Torsional levels of 2-fluorobiphenyl

Let φ be the C(also bonded to C and F)–C–C–C dihedral angle of 2-fluorobiphenyl (SMILES Fc1ccccc1-c1ccccc1). In cm⁻¹, on 2π-periodic functions,

H = −F d²/dφ² + V, F = 0.285, V = 442 + 329 cos 2φ + 464 cos 4φ + 102 cos 6φ + 23 cos 8φ.

V was fitted to MP2/def2-TZVP energies along a relaxed scan (rms error 7 cm⁻¹), and F to the inverse reduced moment of inertia; the rounded numbers define H. Let E₀ < E₁ < … be the levels whose states are even in φ and have period π. Bound the ground level E₀ and the spacings above it, and find what they prove about the shape of 2-fluorobiphenyl. All claims are about this model, not about experiment.

Bounds, including derived ones, the tabulated min U and any figure marked "at least" or "at most", are rounded outwards (lower ones down, upper ones up). Percentages come from the printed numbers.

Between 0° and 90°, V peaks at 0° (1360.0) and 90° (498.0). The well at 45° has V = 0.821 and V″ = 5799.43, so its harmonic quantum is √(2·0.285·5799.43) = 57.495 and its harmonic ground level 29.569.

For any S(φ), Barta's inequality with exp S gives E₀ ≥ min U, where U = V − 0.285(S″ + S′²). A cosine series S makes U a polynomial in cos 2φ, whose minimum is checked by Sturm's theorem.

S = −0.53 cos 2φ − 6.008 cos 4φ gives U ≈ 359.54 + 321.14 cos 2φ + 436.76 cos 4φ + 109.26 cos 6φ + 105.30 cos 8φ, with the minima 27.88 at 44° and 27.89 at 54°.

S = −2.129 cos 2φ − 6.23 cos 4φ − 0.4897 cos 6φ gives a U with the minima 28.610 at 42° and 28.608 at 50°.

S = −2.46683 cos 2φ − 8.1339 cos 4φ − 0.5994 cos 6φ − 0.4572 cos 8φ gives a U with the minima 29.2364 at 40°, 29.2359 at 47° and 29.2365 at 54°.

cosines in S | best min U found | distance to the upper bound 29.265853, relative to the zero-point energy 28.4 | time
1 | 0.8 | 100% | 60 ms
2 | 27.8 | 5.2% | 100 ms
3 | 28.60 | 2.3% | 100 ms
4 | 29.235 | 0.11% | 200 ms
6 | 29.2639 | 0.0069% | 400 ms
8 | 29.26568 | 0.00061% | 600 ms

Excited levels need another argument. Keep cos mφ for even m ≤ M. Within the omitted waves H ≥ 0.285m², and only the first 4 of them couple back, so a finite matrix bounds every level from below. That floor passes E₁ only from m ≈ √(85.20/0.285) = 17.3. The upper ends are Ritz values, and the results after this table use M = 60. Rows that would repeat the one above are left out.

M | E₀ | E₁ | time
10 | [−139, 53] | [−27, 169] | 6 ms
20 | [−45, 30] | [30, 92] | 9 ms
30 | [29.228, 29.277] | [84.0, 85.3] | 10 ms
40 | [29.265849, 29.265859] | [85.19891, 85.19990] | 20 ms
50 | [29.265852, 29.265853] | [85.199497, 85.199498] | 20 ms

In this table Barta's bound with 4 cosines is passed at M = 40. The lowest harmonic level, 29.569, is too high by at least 0.30.

With E₁ in [85.199497, 85.199498], the spacing E₁ − E₀ is 55.933 to 55.934. The same truncation works in the other sectors, where the bounds are subtracted before rounding. Among sin mφ with even m, the lowest level is at most 2×10⁻⁹ above E₀. Among cos mφ with odd m, the lowest level is at most 2×10⁻⁹ above E₀. Among sin mφ with odd m, the lowest level is at most 2×10⁻⁹ above E₀. E₀ is about 468.7 below the lowest peak, at 90°.

Gaps and ratios use the printed bounds unless stated. Intermediate decimals and uncertified values are each rounded from full precision, but the harmonic levels use the printed ones.